Ternary alloy on the checkerboard lattice: how to share the energy among clusters

The infinite checkerboard lattice consists of the integer points (x, y) with x + y odd, with metric R² = x² + y². Only symmetries that also keep the grid of points with x and y both even count. Each site holds an atom X, Y or Z. An X or Y has the energy −μ, and a pair of them has V, labelled by its symmetry class and species. Z has no energy.

class | R² | example | pairs per site
1 | 2 | (1,0) to (0,1) | 2
2 | 4 | (−1,0) to (1,0) | 1

Bound the ground-state energy per site, E₀, for (V₁_XX, V₁_YY, V₁_XY, V₂_XX, V₂_YY, V₂_XY, μ_X, μ_Y) = (3, 1, 2, 1, 1, −3, 2, 4), (4, 1, 1, 2, 1, 1, 1, 1) and (5, 2, 3, 3, 3, 1, 8, 4).

With θ and P the fractions of sites and of ordered pairs that hold those species, the energy per site is E = 2V₁_XX P₁_XX + 2V₁_YY P₁_YY + 4V₁_XY P₁_XY + V₂_XX P₂_XX + V₂_YY P₂_YY + 2V₂_XY P₂_XY − μ_X θ_X − μ_Y θ_Y. If a cluster's energy ε averages to E over its symmetry images, then E₀ ≥ min ε. Equal shares divide each coefficient by the number of such terms in the cluster. Optimized shares, from a linear program, move weight between terms that are congruent under the lattice's symmetries. Consistent marginals also allow differences of congruent products that are not in H, which average to zero too. Every bound is checked exactly on all states. The clusters need not be nested, and a site's letter also stands for its value.

sites | cluster | terms in θ_X, θ_Y, P₁_XX, P₁_YY, P₁_XY, P₂_XX, P₂_YY, P₂_XY | states up to symmetry
4 | a (0,−1), b (−1,0), c (1,0), d (0,1) | 4, 4, 4, 4, 8, 2, 2, 4 | 21
5 | a (0,−1), b (2,−1), c (1,0), d (0,1), e (2,1) | 5, 5, 4, 4, 8, 2, 2, 4 | 81
6 | a (1,0), b (3,0), c (0,1), d (4,1), e (1,2), f (3,2) | 6, 6, 4, 4, 8, 2, 2, 4 | 216
7 | a (0,−1), b (2,−1), c (−1,0), d (1,0), e (3,0), f (0,1), g (2,1) | 7, 7, 8, 8, 16, 4, 4, 8 | 648

The 4-site cluster can be checked by hand. The table below lists its states up to symmetry, with their sums of the terms in θ_X, θ_Y, P₁_XX, P₁_YY, P₁_XY, P₂_XX, P₂_YY, P₂_XY, and their energies.
For (3, 1, 2, 1, 1, −3, 2, 4), equal shares for (θ_X, θ_Y, P₁_XX, P₁_YY, P₁_XY, P₂_XX, P₂_YY, P₂_XY) are (−1/2, −1, 3/2, 1/2, 1, 1/2, 1/2, −3/2), which gives ε₁ ≥ −3.
For (4, 1, 1, 2, 1, 1, 1, 1), equal shares are (−1/4, −1/4, 2, 1/2, 1/2, 1, 1/2, 1/2), which gives ε₂ ≥ −1/4.
For (5, 2, 3, 3, 3, 1, 8, 4), equal shares are (−2, −1, 5/2, 1, 3/2, 3/2, 3/2, 1/2), which gives ε₃ ≥ −5/2.

abcd | sums of its terms | 2ε₁ | 4ε₂ | 2ε₃
ZZZZ | 0, 0, 0, 0, 0, 0, 0, 0 | 0 | 0 | 0
ZZZX | 1, 0, 0, 0, 0, 0, 0, 0 | −1 | −1 | −4
ZZZY | 0, 1, 0, 0, 0, 0, 0, 0 | −2 | −1 | −2
ZZXX | 2, 0, 1, 0, 0, 0, 0, 0 | 1 | 6 | −3
ZZXY | 1, 1, 0, 0, 1, 0, 0, 0 | −1 | 0 | −3
ZZYY | 0, 2, 0, 1, 0, 0, 0, 0 | −3 | 0 | −2
ZXXZ | 2, 0, 0, 0, 0, 1, 0, 0 | −1 | 2 | −5
ZXXX | 3, 0, 2, 0, 0, 1, 0, 0 | 4 | 17 | 1
ZXXY | 2, 1, 0, 0, 2, 1, 0, 0 | 1 | 5 | −1
ZXYZ | 1, 1, 0, 0, 0, 0, 0, 1 | −6 | 0 | −5
ZXYX | 2, 1, 1, 0, 1, 0, 0, 1 | −2 | 9 | −1
ZXYY | 1, 2, 0, 1, 1, 0, 0, 1 | −5 | 3 | −2
ZYYZ | 0, 2, 0, 0, 0, 0, 1, 0 | −3 | 0 | −1
ZYYX | 1, 2, 0, 0, 2, 0, 1, 0 | 0 | 3 | 1
ZYYY | 0, 3, 0, 2, 0, 0, 1, 0 | −3 | 3 | 1
XXXX | 4, 0, 4, 0, 0, 2, 0, 0 | 10 | 36 | 10
XXXY | 3, 1, 2, 0, 2, 1, 0, 1 | 3 | 22 | 6
XXYY | 2, 2, 1, 1, 2, 0, 0, 2 | −4 | 14 | 3
XYYX | 2, 2, 0, 0, 4, 1, 1, 0 | 4 | 10 | 6
XYYY | 1, 3, 0, 2, 2, 0, 1, 1 | −3 | 8 | 4
YYYY | 0, 4, 0, 4, 0, 0, 2, 0 | −2 | 8 | 6

For (3, 1, 2, 1, 1, −3, 2, 4), take species Y at (0,1); species X at (0,3); otherwise species Z, with periods (2,2), (2,−2) (4-site √2×√2 cell). Its moments (θ_X, θ_Y, P₁_XX, P₁_YY, P₁_XY, P₂_XX, P₂_YY, P₂_XY) are (1/4, 1/4, 0, 0, 0, 0, 0, 1/4), so E₀ ≤ −3. The table gives a lowest state of each cluster under equal shares, and its lower bounds. Gaps, in brackets, are relative to the ordering energy (a uniformly random configuration’s energy minus this one’s), −2/3 + 3 = 7/3. Consistent marginals gain nothing over optimized shares on these clusters. An entry “same” repeats the bound to its left.

sites | lowest state | equal | optimized
4 | ZXYZ | −3 | same
5 | XXZYY | −27/5 (103%) | −3
6 | XYZZXY | −5 (86%) | −10/3 (14%)
7 | XXZZZYY | −45/14 (9.2%) | −3

So E₀ = −3. On 5 sites equal shares pick XXZYY, which, averaged over the cluster's symmetries, gives ⟨cˣ⟩ = 0 but ⟨aˣ⟩ = 1/2 (aˣ is 1 if a holds X, and otherwise 0), although these are congruent.

For (4, 1, 1, 2, 1, 1, 1, 1), take species X at (1,0); otherwise species Z, with periods (2,2), (2,−2) (4-site √2×√2 cell). Its moments are (1/4, 0, 0, 0, 0, 0, 0, 0), so E₀ ≤ −1/4. Gaps, in brackets, are relative to the ordering energy, 13/9 + 1/4 = 61/36. Consistent marginals gain nothing over optimized shares on these clusters.

sites | lowest state | equal | optimized
4 | ZZZX | −1/4 | same
5 | ZZZXX | −2/5 (8.9%) | −1/3 (4.9%)
6 | ZXXZZX | −1/2 (15%) | same
7 | ZZZZZXX | −2/7 (2.1%) | −1/4

So E₀ = −1/4.

For (5, 2, 3, 3, 3, 1, 8, 4), take species X where x ≡ 0 mod 2; otherwise species Z (2-site cell). Its moments are (1/2, 0, 0, 0, 0, 1/2, 0, 0), so E₀ ≤ −5/2. Gaps, in brackets, are relative to the ordering energy, −2/9 + 5/2 = 41/18. Consistent marginals gain nothing over optimized shares on these clusters.

sites | lowest state | equal | optimized
4 | ZXXZ | −5/2 | same
5 | XXZYY | −19/5 (57%) | −8/3 (7.3%)
6 | ZXXZZX | −4 (66%) | same
7 | XXZZZXX | −43/14 (25%) | −5/2

So E₀ = −5/2. On 5 sites equal shares pick XXZYY, which gives ⟨cʸ⟩ = 0 but ⟨aʸ⟩ = 1/2.

The linear programs for the two largest clusters took 0.08 s on 6 sites and 0.2 s on 7 sites.